Local energies for a lattice exciton on a star with four arms

The bonds ⟨ij⟩ are 1–2, 1–3, 1–4, 1–5. An electron hops with amplitude −t and a hole with −t′. They have energy U on the same site and V on bonded sites. Enclose the lowest eigenvalue E₀ for
  (a) t = 1; t′ = 3; U = −8; V = −1
  (b) t = 1; t′ = 4; U = −2; V = 0
  (c) t = 1; t′ = 2; U = −6; V = −2

Bounds are rounded outwards (lower ones down, upper ones up). Percentages come from the rounded numbers as printed.

(a) Let ψ depend on the particles' sites, in the order named. No off-diagonal element is positive, so by Perron–Frobenius some ground state is nonnegative and has every symmetry. Up to the site permutations (2 3 4 5) and (2 3), the amplitudes (with their weights) are ψ₁ on [1,1] (1), ψ₂ on [1,2] (4), ψ₃ on [2,1] (4), ψ₄ on [2,2] (4), ψ₅ on [2,3] (12). The weight w counts the configurations that share an amplitude. H is symmetric for the squared norm Σ wψ², and ⟨H⟩ = Σ wψ(Hψ)/Σ wψ². On the amplitudes, H acts as
  (Hψ)₁ = −8ψ₁ − 12ψ₂ − 4ψ₃
  (Hψ)₂ = −3ψ₁ − ψ₂ − ψ₄ − 3ψ₅
  (Hψ)₃ = −ψ₁ − ψ₃ − 3ψ₄ − 9ψ₅
  (Hψ)₄ = −ψ₂ − 3ψ₃ − 8ψ₄
  (Hψ)₅ = −ψ₂ − 3ψ₃
The row sums are −24, −8, −14, −12, −4, so E₀ ≥ −24 (Gershgorin).

For any positive ψ, the lowest level is a weighted average of the entry-by-entry ratios Hψ/ψ, as the overlap of ψ with that nonnegative ground state shows. So the least ratio is a lower bound (Barta), while ⟨H⟩ is an upper bound. ψ = (6, 2, 2, 2, 1) gives Hψ = (−80, −25, −23, −24, −8), with ratios of about −13.33, −12.5, −11.5, −12, −8. The least gives E₀ ≥ −40/3 ≥ −13.3334, and ⟨H⟩ = (−480 − 200 − 184 − 192 − 96)/(36 + 16 + 16 + 16 + 12) = −12.

ψ = (16, 5, 4, 4, 2) gives Hψ = (−204, −63, −50, −49, −17), with ratios −12.75, −12.6, −12.5, −12.25, −8.5. The least gives E₀ ≥ −51/4 = −12.75, and ⟨H⟩ = (−3264 − 1260 − 800 − 784 − 408)/(256 + 100 + 64 + 64 + 48) = −1629/133 ≤ −12.2481.

ψ = (53, 16, 11, 12, 4) gives Hψ = (−660, −199, −136, −145, −49), with ratios of about −12.45, −12.44, −12.36, −12.08, −12.25. The least gives E₀ ≥ −660/53 ≥ −12.4529, and ⟨H⟩ = (−34980 − 12736 − 5984 − 6960 − 2352)/(2809 + 1024 + 484 + 576 + 192) ≤ −12.3917.

Hence −12.4529 ≤ E₀ ≤ −12.3917, a gap of 1.4% of the trial energy's depth below the best unsymmetrized configuration (at −8). Numerically (uncertified) E₀ ≈ −12.3956, so the lower bound has 94% of the slack.

(b) Now
  (Hψ)₁ = −2ψ₁ − 16ψ₂ − 4ψ₃
  (Hψ)₂ = −4ψ₁ − ψ₄ − 3ψ₅
  (Hψ)₃ = −ψ₁ − 4ψ₄ − 12ψ₅
  (Hψ)₄ = −ψ₂ − 4ψ₃ − 2ψ₄
  (Hψ)₅ = −ψ₂ − 4ψ₃
The row sums are −22, −8, −17, −7, −5, so E₀ ≥ −22.

ψ = (4, 2, 2, 1, 1) gives Hψ = (−48, −20, −20, −12, −10), with ratios −12, −10, −10, −12, −10. The least gives E₀ ≥ −12, and ⟨H⟩ = (−192 − 160 − 160 − 48 − 120)/(16 + 16 + 16 + 4 + 12) = −85/8 = −10.625.

ψ = (20, 9, 8, 5, 4) gives Hψ = (−216, −97, −88, −51, −41), with ratios of about −10.8, −10.78, −11, −10.2, −10.25. The least gives E₀ ≥ −11, and ⟨H⟩ = (−4320 − 3492 − 2816 − 1020 − 1968)/(400 + 324 + 256 + 100 + 192) = −1702/159 ≤ −10.7044.

ψ = (69, 31, 27, 16, 13) gives Hψ = (−742, −331, −289, −171, −139), with ratios of about −10.75, −10.68, −10.70, −10.69, −10.69. The least gives E₀ ≥ −742/69 ≥ −10.7537, and ⟨H⟩ = (−51198 − 41044 − 31212 − 10944 − 21684)/(4761 + 3844 + 2916 + 1024 + 2028) ≤ −10.7103.

Hence −10.7537 ≤ E₀ ≤ −10.7103, a gap of 0.50% of the trial energy's depth below the best unsymmetrized configuration (at −2). Numerically E₀ ≈ −10.7104, so the lower bound has over 99% of the slack.

(c) Now
  (Hψ)₁ = −6ψ₁ − 8ψ₂ − 4ψ₃
  (Hψ)₂ = −2ψ₁ − 2ψ₂ − ψ₄ − 3ψ₅
  (Hψ)₃ = −ψ₁ − 2ψ₃ − 2ψ₄ − 6ψ₅
  (Hψ)₄ = −ψ₂ − 2ψ₃ − 6ψ₄
  (Hψ)₅ = −ψ₂ − 2ψ₃
The row sums are −18, −8, −11, −9, −3, so E₀ ≥ −18.

ψ = (6, 2, 2, 2, 1) gives Hψ = (−60, −21, −20, −18, −6), with ratios −10, −10.5, −10, −9, −6. The least gives E₀ ≥ −21/2 = −10.5, and ⟨H⟩ = (−360 − 168 − 160 − 144 − 72)/(36 + 16 + 16 + 16 + 12) = −113/12 ≤ −9.4166.

ψ = (9, 3, 3, 3, 1) gives Hψ = (−90, −30, −27, −27, −9), with ratios −10, −10, −9, −9, −9. The least gives E₀ ≥ −10, and ⟨H⟩ = (−810 − 360 − 324 − 324 − 108)/(81 + 36 + 36 + 36 + 12) = −642/67 ≤ −9.5820.

ψ = (64, 21, 17, 15, 6) gives Hψ = (−620, −203, −164, −145, −55), with ratios of about −9.69, −9.67, −9.65, −9.67, −9.17. The least gives E₀ ≥ −155/16 = −9.6875, and ⟨H⟩ = (−39680 − 17052 − 11152 − 8700 − 3960)/(4096 + 1764 + 1156 + 900 + 432) ≤ −9.6482.

Hence −9.6875 ≤ E₀ ≤ −9.6482, a gap of 1.1% of the trial energy's depth below the best unsymmetrized configuration (at −6). Numerically E₀ ≈ −9.6499, so the lower bound has 96% of the slack.